Entropy of a four-colour vertex model on the square lattice

Each edge of the infinite square lattice has one of the colours a, b, c, d. Counting the distinct colours on its four edges, a vertex has Boltzmann weight 1 with three colours or four colours; and is otherwise forbidden. Bound κ = lim Z^(1/N), where Z sums these weights on a rectangle of N vertices, with the outgoing edges free. The entropy per vertex is ln κ.

Bounds are rounded outwards (lower ones down, upper ones up). Gaps and percentages come from the printed numbers.

Let λₙ and μₙ be the growth factors of Z per row on an open strip and on a cylinder, with rows of n vertices. Building Z column by column instead uses a matrix S that is symmetric, because the weights are mirror symmetric. Rayleigh's principle for S, with half of a strip as trial vector, gives κ^(n−m) ≥ λₙ/λₘ for even m < n, and tr Sⁿ gives κⁿ ≤ μₙ for even n (Calkin–Wilf).

Each growth factor is the top eigenvalue of a transfer matrix T, in which a row stands for the n edges that lead to the next. Rows equivalent under spatial symmetry or any permutation of the states form one class. Entry (i, j) sums the weights of all rows of class j that can follow one of class i. Rows that are forbidden, or that nothing can follow, are left out.

With no vertices a row is one free edge, so λ₀ = 4.
Strip of 1, on a alone: λ₁ = 42.
Strip of 2, on aa, ab: T = [132 336; 112 320], so λ₂ = 226 + 2√11617 ≈ 441.56.
Cylinder of 2, joined both ways round, on aa, ab: T = [42 90; 30 82], so μ₂ = 62 + 10√31 ≈ 117.68.
Strip of 3, on aaa, aab, aba, abc: T = [408 2064 936 1776; 344 1928 816 1736; 312 1632 848 1600; 296 1736 800 1632] maps (57, 53, 48, 49) to (264600, 246024, 223384, 227248), so 227248/49 ≤ λ₃ ≤ 223384/48. Numerically, λ₃ ≈ 4642.5.
Cylinder of 3, on aaa, aab, abc: T = [102 774 468; 86 658 416; 78 624 394] maps (43, 37, 35) to (49404, 42604, 40232), so 49404/43 ≤ μ₃ ≤ 42604/37. Numerically, μ₃ ≈ 1150.6.
Cylinder of 4, on aaaa, aaab, aabb, aabc, abab, abac, abcd: T = [354 3240 1632 5544 654 2472 1224; 270 2660 1344 4896 534 2180 1124; 272 2688 1452 5160 480 2112 1148; 231 2448 1290 4740 481 2040 1074; 218 2136 960 3848 534 2024 968; 206 2180 1056 4080 506 2008 988; 204 2248 1148 4296 484 1976 1004] maps (44, 38, 39, 36, 31, 32, 33) to (541698, 465038, 476848, 439771, 379994, 392514, 405196), so 439771/36 ≤ μ₄ ≤ 541698/44. Numerically, μ₄ ≈ 12238.

Each eigenvalue lies between a Rayleigh quotient and the largest ratio (Tv)ᵢ/vᵢ of a positive vector (Collatz–Wielandt), and what follows uses those enclosures unrounded, or the exact values. The table takes the best m, and gives the least gap so far in ln κ over the entropy, Δ ≈ 2.35 per vertex. The time at n = 5 includes finding μ₅.
n | m | κ ≥ | κ ≤ | gap/Δ | time
1 | 0 | 10.5000 | – | – | <0.01 s
2 | 0 | 10.5067 | 10.8480 | 1.4% | <0.01 s
3 | 2 | 10.5137 | – | 1.3% | <0.01 s
4 | 2 | 10.5137 | 10.5180 | 0.017% | <0.01 s
5 | 4 | 10.5137 | – | 0.017% | 0.04 s
6 | 4 | 10.513724 | 10.513803 | 0.00032% | 0.2 s
7 | 6 | 10.513724 | – | 0.00032% | 0.2 s
8 | 6 | 10.5137248 | 10.5137266 | 7.3×10⁻⁶% | 4 s
9 | 8 | 10.5137248 | – | 7.3×10⁻⁶% | 4 s

Parity matters here: μ₃^(1/3) = 10.479 is below κ.

Altogether 10.5137248 ≤ κ ≤ 10.5137266, so 2.35268152 ≤ ln κ ≤ 2.35268170. Averaging each vertex weight independently, like Pauling, gives κ ≈ 16 × 168/256 = 10.500, whose logarithm lies 0.056% of Δ below the lower bound.